Casimir bounds for Ni₈Mn₄ as a pair of 6-rings joined by one bond

Sites 1, 2, 4, 5, 7, 9, 10, 12 are Ni²⁺ (s = 1); sites 3, 6, 8, 11 are Mn²⁺ (s = 5/2). H = Σ J Sᵢ·Sⱼ over 13 bonds (model values, cm⁻¹):
J = 20 on 4–5, 9–10
J = 12 on 1–6, 3–4, 5–6, 7–8, 8–9, 10–11
J = 10 on 1–2, 1–7, 7–12
J = 4 on 2–3, 11–12
Bound E₀, the lowest of its 8,503,056 energies, by splitting H into solvable pieces.

Bounds, including those in the coupled state's steps, are rounded outwards (lower ones down, upper ones up). Gaps, the slack and its shares come from the printed numbers.

If H is a sum of pieces, E₀ is at least the sum of their lowest eigenvalues. S(A) sums the spins on the sites A, so S(A)² = Σ s(s+1) + 2Σ Sᵢ·Sⱼ. Two such spins of sizes a and b, coupled to c (written a ⊗ b → c), have S(A)·S(B) = [c(c+1) − a(a+1) − b(b+1)]/2. Images are under (1 7)(2 12)(3 11)(4 10)(5 9)(6 8).

Minimizing each bond, E₀ ≥ −3×10×1×(1 + 1) − 6×12×1×(5/2 + 1) − 2×4×1×(5/2 + 1) − 2×20×1×(1 + 1) = −420. That would need S₁·S(2,6,7) = −2×2 − 3.5 = −7.5, below its minimum −5.5.

A star is a site with some of its neighbours. A linear program shares the couplings among stars:
  3 S₁·S(2,6,7) ≥ −3×1×(9/2 + 1) = −16.5; likewise S₇·S(1,8,12)
  7 S₁·S(2,6) ≥ −7×1×(7/2 + 1) = −31.5; likewise S₇·S(8,12)
  2 S₁·S(6,7) ≥ −2×1×(7/2 + 1) = −9; likewise S₇·S(1,8)
  4 S₃·S(2,4) ≥ −4×2×(5/2 + 1) = −28; likewise S₁₁·S(10,12)
  8 S₄·S(3,5) ≥ −8×1×(7/2 + 1) = −36; likewise S₁₀·S(9,11)
  12 S₅·S(4,6) ≥ −12×1×(7/2 + 1) = −54; likewise S₉·S(8,10)
Pairs in several pieces get their full J: 7 + 3 = 10 on 1–2; 7 + 3 + 2 = 12 on 1–6; 2×3 + 2×2 = 10 on 1–7; 8 + 4 = 12 on 3–4; 12 + 8 = 20 on 4–5 (and pairs equivalent by symmetry). So E₀ ≥ −2×16.5 − 2×31.5 − 2×9 − 2×28 − 2×36 − 2×54 = −350.

Any state's mean energy bounds E₀ from above. A collinear state with 2, 4, 6, 7, 9, 11 down satisfies every bond and gives −6×30 − 2×20 − 5×10 = −270. In a coupled state Sᵢ acts as gᵢS(A) (projection theorem), with g = 1 at first. Joining A to B adds the energy K times the product S(A)·S(B), where K = Σ J gᵢgⱼ over the bonds between them:
  Align S(2,6) to 7/2: g = 2/7 for s = 1 and 5/7 for s = 5/2.
  Align S(3,5) to 7/2: g = 2/7 for s = 1 and 5/7 for s = 5/2.
  Align S(8,12) to 7/2: g = 2/7 for s = 1 and 5/7 for s = 5/2.
  Align S(9,11) to 7/2: g = 2/7 for s = 1 and 5/7 for s = 5/2.
  S₁ with S(2,6), 1 ⊗ 7/2 → 5/2: product (8.75 − 2 − 15.75)/2 = −4.5, K = 10×(2/7) + 12×(5/7) = 80/7, energy −360/7; g scales by (2 − 4.5)/8.75 = −2/7 and 9/7.
  S₇ with S(8,12), 1 ⊗ 7/2 → 5/2: product (8.75 − 2 − 15.75)/2 = −4.5, K = 12×(5/7) + 10×(2/7) = 80/7, energy −360/7; g scales by (2 − 4.5)/8.75 = −2/7 and 9/7.
  S(1,2,6) with S₄, 5/2 ⊗ 1 → 7/2: product (15.75 − 8.75 − 2)/2 = 2.5, K = 0, energy 0; g scales by (8.75 + 2.5)/15.75 = 5/7 and 2/7.
  S(7,8,12) with S₁₀, 5/2 ⊗ 1 → 7/2: product (15.75 − 8.75 − 2)/2 = 2.5, K = 0, energy 0; g scales by (8.75 + 2.5)/15.75 = 5/7 and 2/7.
  S(7,8,10,12) with S(9,11), 7/2 ⊗ 7/2 → 0: product (0 − 15.75 − 15.75)/2 = −15.75, K = 12×(2/7)×(225/343) + 20×(2/7)×(2/7) + 12×(2/7)×(5/7) + 4×(90/343)×(5/7) > 7.08038, energy < −111.515.
  S(1,2,4,6) with S(3,5), 7/2 ⊗ 7/2 → 0: product (0 − 15.75 − 15.75)/2 = −15.75, K = 4×(90/343)×(5/7) + 12×(2/7)×(5/7) + 20×(2/7)×(2/7) + 12×(2/7)×(225/343) > 7.08038, energy < −111.515.
So E₀ ≤ −2×360/7 − 2×111.515 < −325.88, with S = 0.

method | certified E₀ | relative gap to −336.10
13 bonds | ≥ −420.00 | 25%
+ 18 stars | ≥ −350.00 | 4.1%
+ mixtures of S(A)², S(B)², S(A)·S(B) on pairs, ≤ 6 connected sites, stars or bicliques (0.1 s) | ≥ −350.00 | 4.1%
SDP, ⟨O†O⟩ ≥ 0 for O linear in the spins (36 moments, <0.1 s) | ≥ −474.67 | 41%
SDP, O quadratic (1167 moments, 1 s) | ≥ −337.11 | 0.30%
collinear | ≤ −270.00 | 20%
coupled | ≤ −325.88 | 3.0%
matrix-product state (49 multiplets kept, S = 0, 0.8 s) | ≤ −336.10 | 0

Uncertified ⟨Sᵢ·Sⱼ⟩, averaged over images, in the matrix-product state (coupled state in brackets): −1.13 (−1.29) on 1–2, −3.21 (−3.21) on 1–6, −0.81 (0.00) on 1–7, −3.23 (−2.95) on 2–3, −3.22 (−3.21) on 3–4, −1.22 (−1.29) on 4–5, −3.19 (−2.95) on 5–6. The last split's slack, −336.1 + 350 = 13.9, divides among its pieces by how far their means in that state (from unrounded correlations) exceed their minima:
piece | mean | minimum | share with images
4 S₃·S(2,4) | −25.82 | −28 | 31%
7 S₁·S(2,6) | −30.35 | −31.5 | 17%
12 S₅·S(4,6) | −52.9 | −54 | 16%
3 S₁·S(2,6,7) | −15.43 | −16.5 | 15%
2 S₁·S(6,7) | −8.03 | −9 | 14%
8 S₄·S(3,5) | −35.52 | −36 | 7%